30 free fermions in a polyomino of 16 squares

· · A · · ·
· · B · · ·
C D E F G H
· I J K L ·
· M N O P ·

A to P are unit squares. Spinless fermions fill the lowest 30 levels λₙ of the continuum −∇² in their union, which has hard walls. Bound each level and the total energy. How evenly do they spread?

Bounds are rounded outwards (lower ones down, upper ones up). Gaps and percentages come from the printed bounds.

With area 16, the Li–Yau bound on the sum is 2π×30²/16 ≥ 353.4. Cutting the region into rectangles, and freeing each side that isn't entirely wall, lowers every level. A rectangle's levels are π² times the sum of (half-waves/length)² along x and y:

piece | size | hard on | levels/π²
AB | 1×2 | left, right, top | 1 + (1/4)² = 17/16; 1 + (3/4)² = 25/16; too high: 1 + (5/4)² = 41/16
CD | 2×1 | left, top | (1/4)² + (1/2)² = 5/16; (3/4)² + (1/2)² = 13/16; (5/4)² + (1/2)² = 29/16; (1/4)² + (3/2)² = 37/16; too high: (3/4)² + (3/2)² = 45/16
E | 1×1 | no side | 0 + 0 = 0; 0 + 1 = 1; 1 + 0 = 1; 1 + 1 = 2; too high: 0 + 2² = 4
FGH | 3×1 | right, top | (1/6)² + (1/2)² = 5/18; (1/2)² + (1/2)² = 1/2; (5/6)² + (1/2)² = 17/18; (7/6)² + (1/2)² = 29/18; (1/6)² + (3/2)² = 41/18; (1/2)² + (3/2)² = 5/2; (3/2)² + (1/2)² = 5/2; too high: (5/6)² + (3/2)² = 53/18
IJKLMNOP | 4×2 | left, right, bottom | (1/4)² + (1/4)² = 1/8; (1/2)² + (1/4)² = 5/16; (1/4)² + (3/4)² = 5/8; (3/4)² + (1/4)² = 5/8; (1/2)² + (3/4)² = 13/16; 1 + (1/4)² = 17/16; (3/4)² + (3/4)² = 9/8; 1 + (3/4)² = 25/16; (1/4)² + (5/4)² = 13/8; (5/4)² + (1/4)² = 13/8; (1/2)² + (5/4)² = 29/16; (3/4)² + (5/4)² = 17/8; (5/4)² + (3/4)² = 17/8; (3/2)² + (1/4)² = 37/16; too high: 1 + (5/4)² = 41/16

Hard partitions raise every level:

piece | size | levels/π²
AB | 1×2 | 1 + (1/2)² = 5/4; 1 + 1 = 2; 1 + (3/2)² = 13/4; too high: 2² + (1/2)² = 17/4
C, H | 1×1 | 1 + 1 = 2; too high: 1 + 2² = 5
DEFGIJKLMNOP | 4×3 | (1/4)² + (1/3)² = 25/144; (1/2)² + (1/3)² = 13/36; (1/4)² + (2/3)² = 73/144; (3/4)² + (1/3)² = 97/144; (1/2)² + (2/3)² = 25/36; (3/4)² + (2/3)² = 145/144; (1/4)² + 1 = 17/16; 1 + (1/3)² = 10/9; (1/2)² + 1 = 5/4; 1 + (2/3)² = 13/9; (3/4)² + 1 = 25/16; (5/4)² + (1/3)² = 241/144; (1/4)² + (4/3)² = 265/144; 1 + 1 = 2; (5/4)² + (2/3)² = 289/144; (1/2)² + (4/3)² = 73/36; (3/4)² + (4/3)² = 337/144; (3/2)² + (1/3)² = 85/36; (5/4)² + 1 = 41/16; (3/2)² + (2/3)² = 97/36; 1 + (4/3)² = 25/9; (1/4)² + (5/3)² = 409/144; (1/2)² + (5/3)² = 109/36; (7/4)² + (1/3)² = 457/144; (3/2)² + 1 = 13/4; too high: (3/4)² + (5/3)² = 481/144

Crouzeix–Raviart levels μₙ on triangles of diameter at most h give 1/λₙ ≤ 1/μₙ + (0.1893h)² (Liu). This proves λ₃₄ ≥ 34.2, which lets the Lehmann–Goerisch method turn 33 piecewise polynomial Ritz functions into lower bounds. Level by level, there are four lower bounds and two upper ones:

n | ≥ cut | ≥ enclosing 6×5 box | ≥ Liu | ≥ Lehmann | ≤ Ritz | ≤ partitioned
1 | 0 | 0.66 | 1.63 | 1.64172 | 1.64173 | 1.72
2 | 1.23 | 1.49 | 3.43 | 3.44438 | 3.44439 | 3.57
3 | 2.74 | 1.85 | 4.67 | 4.70018 | 4.70020 | 5.01
4 | 3.08 | 2.67 | 6.34 | 6.36899 | 6.36900 | 6.65
5 | 3.08 | 2.86 | 6.47 | 6.49699 | 6.49700 | 6.86
6 | 4.93 | 3.82 | 9.05 | 9.11462 | 9.11465 | 9.94
7 | 6.16 | 4.04 | 9.28 | 9.34604 | 9.34606 | 10.49
8 | 6.16 | 4.64 | 10.10 | 10.17637 | 10.17639 | 10.97
9 | 8.01 | 4.78 | 11.35 | 11.41569 | 11.41571 | 12.34
10 | 8.01 | 5.96 | 11.90 | 11.96344 | 11.96345 | 12.34
11 | 9.32 | 6.02 | 12.71 | 12.78320 | 12.78322 | 14.26
12 | 9.86 | 6.59 | 12.94 | 13.02606 | 13.02608 | 15.43
13 | 9.86 | 7.24 | 15.14 | 15.25832 | 15.25835 | 16.52
14 | 10.48 | 7.41 | 15.59 | 15.68737 | 15.68739 | 18.17
15 | 10.48 | 7.93 | 15.77 | 15.89042 | 15.89045 | 19.74
16 | 11.10 | 8.43 | 16.81 | 16.93335 | 16.93336 | 19.74
17 | 15.42 | 8.78 | 18.41 | 18.57046 | 18.57048 | 19.74
18 | 15.42 | 10.14 | 19.48 | 19.64541 | 19.64546 | 19.74
19 | 15.90 | 10.26 | 19.60 | 19.73920 | 19.73921 | 19.81
20 | 16.03 | 10.40 | 19.72 | 19.89878 | 19.89882 | 20.02
21 | 16.03 | 10.70 | 22.28 | 22.51651 | 22.51662 | 23.10
22 | 17.88 | 10.96 | 22.55 | 22.79455 | 22.79464 | 23.31
23 | 17.88 | 11.44 | 24.03 | 24.26165 | 24.26186 | 25.30
24 | 19.73 | 12.33 | 24.25 | 24.50695 | 24.50712 | 26.60
25 | 20.97 | 13.17 | 24.96 | 25.22263 | 25.22285 | 27.42
26 | 20.97 | 13.42 | 26.92 | 27.22761 | 27.22806 | 28.04
27 | 22.48 | 13.82 | 28.26 | 28.65742 | 28.65785 | 29.89
28 | 22.82 | 14.25 | 28.65 | 29.01957 | 29.02021 | 31.33
29 | 22.82 | 14.48 | 29.69 | 30.08118 | 30.08224 | 32.08
30 | 24.67 | 15.01 | 29.93 | 30.27249 | 30.27404 | 32.08

Below, bracketing sums the cut and partitioned columns, and the finer Liu row and the last row sum theirs. The other rows are separate runs. Rows with a polynomial degree use Lehmann–Goerisch and Ritz, on meshes that are plain or graded towards the re-entrant corners. Liu's totals are compared with the last upper bound.

method | size | total ≥ | total ≤ | gap/upper | time
bracketing | 5 and 4 pieces | 373 | 543 | 31% | –
Liu, h = 0.35 | 724 edges | 444.4 | – | 12% | 0.1 s
Liu, h = 0.088 | 12112 edges | 501.9 | – | 0.94% | 3.6 s
degree 2 | 213 functions | no bound, as Ritz value 33 is 35.56 | 528.9 | – | 20 ms
degree 3 | 511 functions | 499.6 | 508.1 | 1.7% | 80 ms
degree 3, graded | 919 functions | 503.1 | 507.6 | 0.89% | 0.1 s
degree 5, graded | 3811 functions | 506.6615 | 506.6669 | 0.0011% | 0.5 s

A uniform gas would have 1.88 particles per unit area. The trial determinant has these densities, uncertified:

   ·    · 1.25    ·    ·    ·
   ·    · 1.56    ·    ·    ·
1.23 1.99 2.38 2.06 1.98 1.22
   · 2.01 2.48 2.49 2.00    ·
   · 1.63 2.04 2.06 1.62    ·